Choosing N-representability conditions beyond P, Q and G: 10 electrons in 9 orbitals of the molecule [NH2][Mg][NH2] with its N1–Mg and Mg–N3 bonds stretched to 2.15 Å

The molecule H₄MgN₂ (SMILES [NH2][Mg][NH2], with its heavy atoms numbered from the left), with its N1–Mg and Mg–N3 bonds stretched from 1.91 to 2.15 Å. Bond lengths in Å: N1–H5 1.02. We keep 10 electrons in 9 localized RHF/6-31G orbitals, and freeze the other 20. Filled in the mean field: 1 = σ(N1–H5), 2 = σ(N1–Mg), 3 = σ(Mg–N3), 4 = sp(N1), 5 = sp(N3). Empty: 6 = pz(Mg), 7 = p(Mg), 8 = p′(Mg), 9 = σ*(N1–H5).

H = Σ h_pq E_pq + ½ Σ (pq|rs)(E_pq E_rs − δ_qr E_ps), where E_pq = a_p†a_q + b_p†b_q, and a and b annihilate up and down electrons. Our bounds are for this finite model, defined by these rounded integrals, with h_pq = h_qp, (pq|rs) = (qp|rs) = (rs|pq) and all others zero. Repulsion integrals under 10 were replaced by their mean field. All energies are in millihartree.
h11 = −3871, h22 = −3740, h33 = −3116, h44 = −3573, h55 = −2845, h66 = −1908, h77 = −2057, h88 = −2146, h99 = −2874, h12 = −223, h13 = 3, h14 = −135, h15 = 1, h16 = 16, h17 = 86, h18 = 72, h19 = −531, h23 = −24, h24 = −148, h25 = 5, h26 = 39, h27 = 67, h28 = 306, h29 = −5, h34 = 5, h35 = −172, h36 = 39, h37 = −39, h38 = −194, h45 = 5, h47 = −292, h48 = 118, h49 = −16, h57 = 161, h58 = −83, h68 = −34, h69 = −20, h79 = 18, h89 = 48
(11|11) = 733, (11|22) = 468, (11|33) = 142, (11|44) = 506, (11|55) = 124, (11|66) = 175, (11|77) = 198, (11|88) = 224, (11|99) = 675, (22|22) = 640, (22|33) = 187, (22|44) = 510, (22|55) = 155, (22|66) = 223, (22|77) = 241, (22|88) = 276, (22|99) = 460, (33|33) = 640, (33|44) = 155, (33|55) = 510, (33|66) = 223, (33|77) = 241, (33|88) = 276, (33|99) = 140, (44|44) = 667, (44|55) = 133, (44|66) = 185, (44|77) = 215, (44|88) = 237, (44|99) = 495, (55|55) = 667, (55|66) = 185, (55|77) = 215, (55|88) = 237, (55|99) = 122, (66|66) = 274, (66|77) = 227, (66|88) = 232, (66|99) = 172, (77|77) = 251, (77|88) = 227, (77|99) = 194, (88|88) = 255, (88|99) = 220, (99|99) = 675
(12|12) = 29, (14|14) = 36, (19|19) = 174, (24|24) = 47, (28|28) = 33, (29|29) = 27, (35|35) = 47, (38|38) = 33, (47|47) = 24, (49|49) = 28, (57|57) = 24, (67|67) = 16, (68|68) = 21, (78|78) = 13
(11|12) = 31, (11|14) = 23, (11|16) = −16, (11|17) = −33, (11|18) = −23, (11|19) = 36, (11|24) = −12, (11|27) = −14, (11|28) = −56, (11|29) = 29, (11|47) = 65, (11|48) = −17, (11|49) = 29, (11|68) = 17, (22|12) = 30, (22|14) = −11, (22|17) = −16, (22|18) = −15, (22|19) = 118, (22|24) = 23, (22|26) = −17, (22|27) = −17, (22|28) = −69, (22|47) = 53, (22|48) = −27, (22|49) = −21, (22|57) = 11, (22|68) = 15, (22|79) = −12, (33|19) = 13, (33|35) = 23, (33|36) = −17, (33|37) = 17, (33|38) = 69, (33|47) = −11, (33|57) = −53, (33|58) = 27, (33|68) = −15, (44|14) = 36, (44|17) = −10, (44|18) = −10, (44|19) = 130, (44|24) = 46, (44|26) = −11, (44|27) = −11, (44|28) = −67, (44|29) = −20, (44|47) = 96, (44|48) = −29, (44|57) = 10, (44|68) = 13, (55|19) = 10, (55|35) = 46, (55|36) = −11, (55|37) = 11, (55|38) = 67, (55|47) = −10, (55|57) = −96, (55|58) = 29, (55|68) = −13, (66|19) = 14, (66|28) = 11, (66|38) = −11, (77|19) = 21, (88|19) = 28, (99|12) = 18, (99|14) = 15, (99|16) = −14, (99|17) = −30, (99|18) = −18, (99|19) = 13, (99|27) = −12, (99|28) = −59, (99|29) = 19, (99|47) = 65, (99|48) = −19, (99|49) = 22, (99|68) = 16
(12|19) = 12, (12|29) = 22, (14|19) = 12, (14|49) = 25, (19|28) = −32, (19|29) = −11, (19|47) = 28, (19|79) = −12, (24|29) = −12, (24|48) = −10, (28|47) = −18, (35|58) = 10, (38|57) = −18

How cheaply can we bound the energy E of the lowest singlet to within 0.15? The variational 2-RDM (two-electron reduced density matrix) lower bound, or bootstrap, is a semidefinite program. Its unknowns are the one- and two-body moments (expectation values), and it minimizes ⟨H⟩ under conditions that the true state meets. The moments that it finds, the minimizer, need not be those of any state. They can be taken real, and averaged over spin rotations. We start with the sum rules ⟨N⟩ = 10, ⟨E_pq N⟩ = 10⟨E_pq⟩ and ⟨S²⟩ = 0, and with ⟨O†O⟩ ≥ 0 for every O that removes two electrons (the P condition), adds two (Q) or moves one (G). At each step we try further conditions, going on to larger ones, up to a limit, if none gains much. We shortlist them by their results, and from that list keep the cheapest that meets the target, or else the cheapest that gains at least two thirds as much as the best.

For orbital 1, say, n1 = E11, m1 = 2 − n1, S1 is its spin, and z1, s1 and d1 project on zero, single and double occupation. A configuration lists the number of electrons in each orbital. The upper bound comes from a trial state, here the lowest singlet eigenvector, at −19727.209. Its main configurations, with their weights rounded down, are 222220000 98.2%, 022220002 0.84%, 122120101 0.12%, 221210110 0.10%, 112220011 0.10%, 212120110 0.09%. Numbers are computed in floating point unless they are called proved. Proved bounds are rounded outwards. Unproved energies and gains can be off by 1 in their last digit, as we round them so that they add up. Working uses the printed numbers, an expectation value given without working uses the unrounded moments, and a 0 may be a small number rounded.

Step 1. P, Q and G give −19729.359, which leaves a gap of 2.150. We show a few of the moments, rounded, in units of 10⁻⁴. We mostly pick ones that differ a lot from the trial state's, or that a test below depends on.
moment | meaning | trial state | minimizer
d9 | σ*(N1–H5) doubly occupied | 94 | 104
n6 | electrons in pz(Mg) | 0 | 39
n7n9 | electrons in p(Mg) times electrons in σ*(N1–H5) | 15 | 97
S1·S9 | spin correlation of σ(N1–H5) and σ*(N1–H5) | −18 | −16
S4·S9 | spin correlation of sp(N1) and σ*(N1–H5) | 0 | 2
E74² | a pair from sp(N1) to p(Mg) | −500 | −772
E94² | a pair from sp(N1) to σ*(N1–H5) | −325 | −554
Against the trial state, the minimizer changes the terms of H that move no electrons by +3.44. Among the others, it saves most on moving a pair from sp(N1) to p(Mg) (−0.65), then a pair from sp(N1) to σ*(N1–H5) (−0.64), then a pair from σ(N1–Mg) to σ*(N1–H5) (−0.61).
With K = n6 + n7 + n8 + n9 electrons excited, ⟨K(K − 1)⟩/⟨K⟩ would be 1 for double excitations alone. It is 0.99 in the trial state and 2.05 in the minimizer, whose excitations come in larger bunches.

To find the numbered tests, we scan thousands of simple inequalities at the minimizer, and pick a few that it breaks, favouring short ones with a large estimated gain. For contrast, we sometimes add one that it meets.

(1) Let T = S3 + S5 + S6, the spin of σ(Mg–N3), sp(N3) and pz(Mg), and X = s6 − s3 − s5. If just 6 is singly occupied, X = 1 and a spin is left over, so T² ≥ ¾. Otherwise X ≤ 0. So T² ≥ ¾X.
⟨T² − ¾X⟩ = ⟨(3/2) s3 + (3/2) s5 + 2 S3·S5 + 2 S3·S6 + 2 S5·S6⟩ = (3/2)(19) + (3/2)(26) + 2(0) + 2(−11) + 2(−15) = 15.5, so it holds. The trial state gives 39.

(2) W = 3 S1·S9 − S4·S9 vanishes unless σ*(N1–H5) has an unpaired electron. If only orbital 1 has one too, W ≥ −9/4, and if only 4 has, W ≥ −¼. If both have, W is ½ in the quartet and −½ ± ½√13 in the doublets. So, rounding down, W ≥ −(19/8) s9.
⟨(19/8) s9 + 3 S1·S9 − S4·S9⟩ = (19/8)(17) + 3(−16) − 2 ≈ −9.6, which is impossible. The trial state gives 3.6.

(3) An odd number of electrons in σ(N1–H5) leaves a net spin. With Y = m1 − 1 and T = S1 + 2 S9, Y + 2Tz is odd, so its square is at least 1, and averaging over rotations gives 3Y² + 4T² ≥ 3.
⟨Y²⟩ = ⟨1 − m1 + 2 z1⟩ = 10000 − 209 + 2(86) = 9963
⟨T²⟩ = ⟨¾ s1 + 3 s9 + 4 S1·S9⟩ = ¾(37) + 3(17) + 4(−16) = 14.75
⟨3Y² + 4T² − 3⟩ = 3(9963) + 4(14.75) − 30000 = −52, which is impossible. The trial state gives 4.2.

Erdahl's T1 condition is ⟨O†O + OO†⟩ ≥ 0 for any sum O of products of three annihilators. The three-body terms cancel. T2 is like T1, but for products of a creator followed by two annihilators. T2′ extends T2 by letting each of its two squares add its own single annihilators, on any of the same orbitals, to O. Braces limit O to some orbitals. Three sets in braces give the orbitals for each of O's three factors. Doublet or quartet limits O to that spin. We can ask that a few orbitals have a positive reduced density matrix, with only the electron numbers and spins that the other orbitals can complete. Its higher moments are new unknowns, shared with any other condition on those orbitals.
A condition's cost is its number of Lagrange multipliers: one for an equation or inequality, and r(r + 1)/2 for each spin block with r rows, which makes 10044 for P, Q and G. Its least eigenvalue is that of its matrix at the current minimizer, in the moments' units, with a row for each distinct product of operators. Its gain is the rise in the bound when we add it and solve again. A density matrix has a row for each allowed state. Higher moments are chosen to make the least eigenvalue as large as possible, even where kept conditions share them.
To search for good orbitals for a type of condition, we estimate the gains of many choices, solve with up to three of the most promising, and list the best. Other candidates may just take the orbitals of a numbered test. In all we solve with 10 conditions, and list 7.
condition | cost | least eigenvalue | gain
(3) alone | 1 | – | 0.050
(3) for every choice of orbitals | 72 | – | 0.050
density matrix of {1,4,9} | 105 | −0.31 | 0.149
density matrix of {3,5,6} | 105 | −0.09 | 0.003
T1 on {1,2,4,9} | 220 | −9.9 | 0.498
T2′ on {1,2,9} | 606 | −3.4 | 0.111
quartet T2 on {1,3,7,9}†{1,4,7,8,9}{2,4,7,8,9} | 1830 | −13 | 0.330
We keep T1 on {1,2,4,9}, and the gap falls to 1.652.

Step 2.
moment | meaning | trial state | minimizer
m2n9 | holes in σ(N1–Mg) times electrons in σ*(N1–H5) | 28 | 62
m5n7 | holes in sp(N3) times electrons in p(Mg) | 39 | 71
m5n9 | holes in sp(N3) times electrons in σ*(N1–H5) | 1 | 71
n7n9 | electrons in p(Mg) times electrons in σ*(N1–H5) | 15 | 91
E92² | a pair from σ(N1–Mg) to σ*(N1–H5) | −280 | −480
⟨K(K − 1)⟩/⟨K⟩ is 2.03, against 0.99 in the trial state.

(4) An odd number of electrons in σ(N1–H5), σ(N1–Mg), sp(N1) and σ*(N1–H5) leaves a net spin. With Y = m1 + m2 + m4 − n9 − 1 and T = S1 + S2 + S4 + S9, Y + 2Tz is odd, so 3Y² + 4T² ≥ 3.
⟨Y²⟩ = ⟨1 − m1 − m2 − m4 + 3 n9 + 2 z1 + 2 z2 + 2 z4 + 2 d9 + 2 m1m2 + 2 m1m4 − 2 m1n9 + 2 m2m4 − 2 m2n9 − 2 m4n9⟩ = 10000 − 203 − 58 − 68 + 3(226) + 2(86) + 2(15) + 2(17) + 2(101) + 2(18) + 2(20) − 2(379) + 2(16) − 2(62) − 2(58) = 9897
⟨T²⟩ = ⟨¾ s1 + ¾ s2 + ¾ s4 + ¾ s9 + 2 S1·S2 + 2 S1·S4 + 2 S1·S9 + 2 S2·S4 + 2 S2·S9 + 2 S4·S9⟩ = ¾(31) + ¾(28) + ¾(33) + ¾(24) + 2(−3) + 2(−2) + 2(−18) + 2(1) + 2(0) + 2(1) = 45
⟨3Y² + 4T² − 3⟩ = 3(9897) + 4(45) − 30000 = −129, which is impossible. The trial state gives 68. Mixing in 129/197 ≈ 65% of the trial state would repair it, so alone it can close at most that much of the gap.

(5) X = n7 + n8 − m3 − m5, the electrons in σ(Mg–N3), sp(N3), p(Mg) and p′(Mg) less 4, takes integer values, so X² ≥ X.
⟨X⟩ = ⟨n7 + n8 − m3 − m5⟩ = 92 + 61 − 34 − 44 = 75
⟨X²⟩ = ⟨m3 + m5 + n7 + n8 + 2 z3 + 2 z5 + 2 d7 + 2 d8 + 2 m3m5 − 2 m3n7 − 2 m3n8 − 2 m5n7 − 2 m5n8 + 2 n7n8⟩ = 34 + 44 + 92 + 61 + 2(8) + 2(10) + 2(23) + 2(18) + 2(15) − 2(28) − 2(54) − 2(71) − 2(38) + 2(30) = 57
⟨½X(X − 1)⟩ = ½(57) − ½(75) = −9, which is impossible. The trial state gives 23.5. So alone it can close at most 9/32.5 ≈ 28% of the gap.

We solve with 11 conditions, and list 8.
condition | cost | least eigenvalue | gain
(5) alone | 1 | – | 0.008
(4) alone | 1 | – | 0.106
T2′ on {2,5,7} | 606 | −4.8 | 0.028
density matrix of {3,5,7,8} | 945 | −0.14 | 0.126
density matrix of {1,2,4,9} | 945 | −0.11 | 0.461
T2 on {2,3,4}†{3,4,5}{3,7,8} | 1626 | −9.9 | 0.156
quartet T2 on {2,3,5,8}†{2,5,7,8,9}{4,5,7,8,9} | 1830 | −8.2 | 0.136
quartet T2 on {1,3,7,9}†{1,4,7,8,9}{2,4,7,8,9} | 1830 | −8.6 | 0.172
We keep the density matrix of {1,2,4,9}, and the gap falls to 1.191.

Step 3.
moment | meaning | trial state | minimizer
n6 | electrons in pz(Mg) | 0 | 32
m2n8 | holes in σ(N1–Mg) times electrons in p′(Mg) | 42 | 68
m3n8 | holes in σ(Mg–N3) times electrons in p′(Mg) | 32 | 55
m5n9 | holes in sp(N3) times electrons in σ*(N1–H5) | 1 | 62
E83² | a pair from σ(Mg–N3) to p′(Mg) | −442 | −553
⟨K(K − 1)⟩/⟨K⟩ is 1.97, against 0.99 in the trial state.

(6) An odd number of electrons in σ(N1–Mg), σ(Mg–N3) and p′(Mg) leaves a net spin. With Y = m2 + m3 − n8 − 1 and T = S2 + S3 + S8, Y + 2Tz is odd, so 3Y² + 4T² ≥ 3.
⟨Y²⟩ = ⟨1 − m2 − m3 + 3 n8 + 2 z2 + 2 z3 + 2 d8 + 2 m2m3 − 2 m2n8 − 2 m3n8⟩ = 10000 − 54 − 34 + 3(57) + 2(11) + 2(8) + 2(16) + 2(30) − 2(68) − 2(55) = 9967
⟨T²⟩ = ⟨¾ s2 + ¾ s3 + ¾ s8 + 2 S2·S3 + 2 S2·S8 + 2 S3·S8⟩ = ¾(32) + ¾(18) + ¾(25) + 2(2) + 2(−15) + 2(−8) = 14.25
⟨3Y² + 4T² − 3⟩ = 3(9967) + 4(14.25) − 30000 = −42, which is impossible. The trial state gives 12.6. So alone it can close at most 42/54.6 ≈ 77% of the gap.

A triangle inequality says that the probabilities of an occupation pattern on three spin orbitals and of its opposite have a nonnegative sum.
We solve with 20 conditions, and list 12. From a long list like this one we also drop some at random, but never the best of all.
condition | cost | least eigenvalue | gain
(6) alone | 1 | – | 0.019
density matrix of {2,3,8} | 105 | −0.26 | 0.038
T2 on {1,2,7,8}†{5}{1,4,6,7} | 664 | −6.6 | 0.051
T1 on {2,3,5,7,8} | 875 | −5.6 | 0.045
density matrix of {2,3,4,5} | 945 | −0.22 | 0.171
all triangle inequalities | 1632 | −3.0 | 0.027
density matrices of {2,3,4,5} and {2,3,6,8} | 1890 | −0.22 | 0.225
T1 on {2,3,4,5,7,8} | 2695 | −8.1 | 0.162
T2′ on {2,3,4,5} | 2928 | −11 | 0.089
T1 on {2,3,4,5,6,7,8} | 6958 | −8.3 | 0.252
quartet T2 on {1,2,5,6,7,8}†{1,2,4,5,7,8}{2,3,4,5,7,8,9} | 13203 | −9.1 | 0.203
T2 on {2,3,4,5,7,8}†{5,7,8}{2,3,4,5,7} | 14874 | −16 | 0.331
We keep the density matrices of {2,3,4,5} and {2,3,6,8}, and the gap falls to 0.966.

We stop here, as the program now has too many unknowns.

These three additions cost 3055, and fall short of the target. Leaving out each addition in turn would lose 0.000, 0.426 and 0.225. For comparison, P, Q and G would leave 0.759 with all of T1 at a cost of 32490, or 0.038 with all of T2′ at a cost of 332028.

For the conditions that we kept, the Lagrange multipliers write H as a constant plus terms with nonnegative expectation values (a sum-of-squares certificate, too long to print). Rounding them and the trial state, checking in exact arithmetic and rounding the result outwards proves −19728.176 ≤ E ≤ −19727.209.
Evaluating the certificate in the trial state shows where the remaining gap is, rounded so as to add up: 0.019 in P, 0.172 in Q, 0.566 in G, 0.052 in the density matrix of {1,2,4,9} and 0.157 in the density matrices of {2,3,4,5} and {2,3,6,8}. The other condition has under 0.001.